¹⁹¹Pb in the i13/2–p3/2–f5/2–p1/2 shell model with pairing and quadrupole forces, spin 1/2

¹⁹¹Pb is modelled as nine neutrons outside an inert ¹⁸²Pb core, in the finite basis of the orbits 0i13/2, 2p3/2, 1f5/2 and 2p1/2 at ε = 0, 0.7, 1 and 1.6 MeV. They interact only through pairing of time-reversed states, with G = 0.07 MeV (so that a J = 0 pair in one orbit gains (j + ½)G), and the force −0.012 MeV·(r₁r₂/b²)² P₂(cos θ₁₂) between distinct nucleons, for oscillator orbitals of length b. Bound E, the lowest of the 2,354 levels with spin I = 1/2 and either parity.

Bounds are rounded outwards (lower ones down, upper ones up). Gaps come from the printed numbers, and each set of other percentages is rounded to sum to 100%, counting any unlisted rest.

Some diagonal elements of the interaction V, in MeV:
i13/2–i13/2, J = 0, 2, 4, 6, 8, 10, 12: −0.66, −0.14, −0.07, 0.004, 0.07, 0.08, −0.01
i13/2–p3/2, J = 5…8: −0.07, 0.04, 0.07, −0.05
i13/2–f5/2, J = 4…9: −0.10, −0.02, 0.04, 0.07, 0.04, −0.07
p3/2–p3/2, J = 0, 2: −0.24, 0.06
p3/2–f5/2, J = 1…4: −0.07, −0.005, 0.08, −0.02
f5/2–f5/2, J = 0, 2, 4: −0.33, −0.01, 0.06
Between J = 0 pairs in i13/2, p3/2, f5/2, p1/2, V ≈ [−0.66, −0.26, −0.32, −0.19; −0.26, −0.24, −0.20, −0.24; −0.32, −0.20, −0.33, −0.27; −0.19, −0.24, −0.27, −0.07].

Average over all determinants of (i13/2)⁹. Pair counts times means of the unrounded V are 36·0.0074 for i13/2–i13/2. With Σε = 0, this centroid, taken without regard to spin, is 0.27.

H is the sum over 36 pairs of V + (ε₁ + ε₂)/8, whose lowest eigenvalues are at least −1.016 (J = 0⁺), −0.137 (J = 2⁺), −0.087 (J = 0⁺) and −0.074 (J = 4⁺). So E ≥ 36·(−1.016) ≥ −36.58. By Sasaki's bound one pair state holds at most (9 − 1)/2 = 4 pairs, so filling the multiplets gives E ≥ 4·(−1.016) + 20·(−0.137) + 4·(−0.087) + 8·(−0.074) ≥ −7.75.

Minimizing ⟨H⟩ over two-body density matrices that obey necessary conditions gives a lower bound. Coupled to good angular momentum, the matrix has 67 entries, with ⟨I²⟩ = 3/4. D, Q and G require ⟨O†O⟩ ≥ 0 for O = aa, a†a† and a†a, and T1 and T2 require ⟨O†O + OO†⟩ ≥ 0 for a†a†a† and a†a†a, in blocks labelled by the rank and parity of O. Where a row's optimum clearly violates a block not yet imposed, one is named.
conditions | blocks, largest size | E ≥ | gap | violated eigenvalue | time
D | 15, 6 | −22.95 | 3315% | G(1⁺): −3.2 | 20 ms
DQ | 30, 6 | −22.95 | 3315% | G(1⁺): −3.2 | 40 ms
DG | 35, 9 | −2.00 | 234% | Q(2⁺): −0.018 | 60 ms
DQG | 50, 9 | −2.00 | 234% | T2(7/2⁺): −0.35 | 60 ms
+T1 | 80, 16 | −1.81 | 206% | T2(7/2⁺): −0.11 | 0.1 s
+T2 | 115, 50 | −1.53 | 165% | – | 1 s
From above, diagonalization in the better parity sector (78,746 states, 41 s) gives −0.41. So −1.53 ≤ E ≤ −0.41 MeV, with the lower bound from the +T2 row, whose own certificate isn't printed. Gaps to that upper bound are shares of 0.68 MeV, the trial state's gain below the centroid.

In the trial state, the DQG certificate's squares make up its gap of 1.59 MeV (G 77%, D 13%, Q 10%). Of its 20 G blocks, these matter most. Listed, from unrounded values, are the lowest eigenvalue at the DQ optimum, the MeV lost if the block is dropped, its squares' value in the trial state, and the main transitions in its leading square.
block | eigenvalue | loss | value | transitions
(4⁺) | −2.63 | 0.14 | 0.16 | 53% i13/2→i13/2, 38% f5/2→p3/2, 8% p3/2→f5/2
(1⁺) | −3.23 | 0.090 | 0.20 | 33% f5/2→f5/2, 25% p1/2→p1/2, 24% f5/2→p3/2
(5⁻) | −1.51 | 0.060 | 0.22 | 60% p3/2→i13/2, 32% f5/2→i13/2, 6% i13/2→p3/2
(6⁻) | −1.52 | 0.033 | 0.14 | 73% p1/2→i13/2, 17% p3/2→i13/2, 4% f5/2→i13/2
(3⁺) | −3.20 | 0.023 | 0.14 | 97% i13/2→i13/2
(4⁻) | −1.25 | 0.020 | 0.04 | 95% f5/2→i13/2, 5% i13/2→f5/2
(5⁺) | −2.18 | 0.018 | 0.13 | 100% i13/2→i13/2
(2⁺) | −3.22 | 0.0062 | 0.07 | 27% p1/2→p3/2, 24% f5/2→p3/2, 16% f5/2→p1/2

The orbits' occupations (uncertified), and the number of pairs in the fullest J = 0 state:
optimum | i13/2 | p3/2 | f5/2 | p1/2 | pairs
DQ | 4.38 | 1.83 | 1.87 | 0.92 | 25.34
DQG | 7.42 | 0.86 | 0.54 | 0.19 | 2.64
+T1 | 7.67 | 0.67 | 0.51 | 0.16 | 2.62
+T2 | 8.07 | 0.51 | 0.34 | 0.08 | 2.49
diagonalization | 7.78 | 0.71 | 0.26 | 0.25 | 1.50

With ⟨H⟩ ≤ −0.41 added, the last rung proves that the lowest state has, on average, 5.33 to 9.00 nucleons in i13/2, 0.00 to 2.71 in p3/2, 0.00 to 2.43 in f5/2 and 0.00 to 1.13 in p1/2.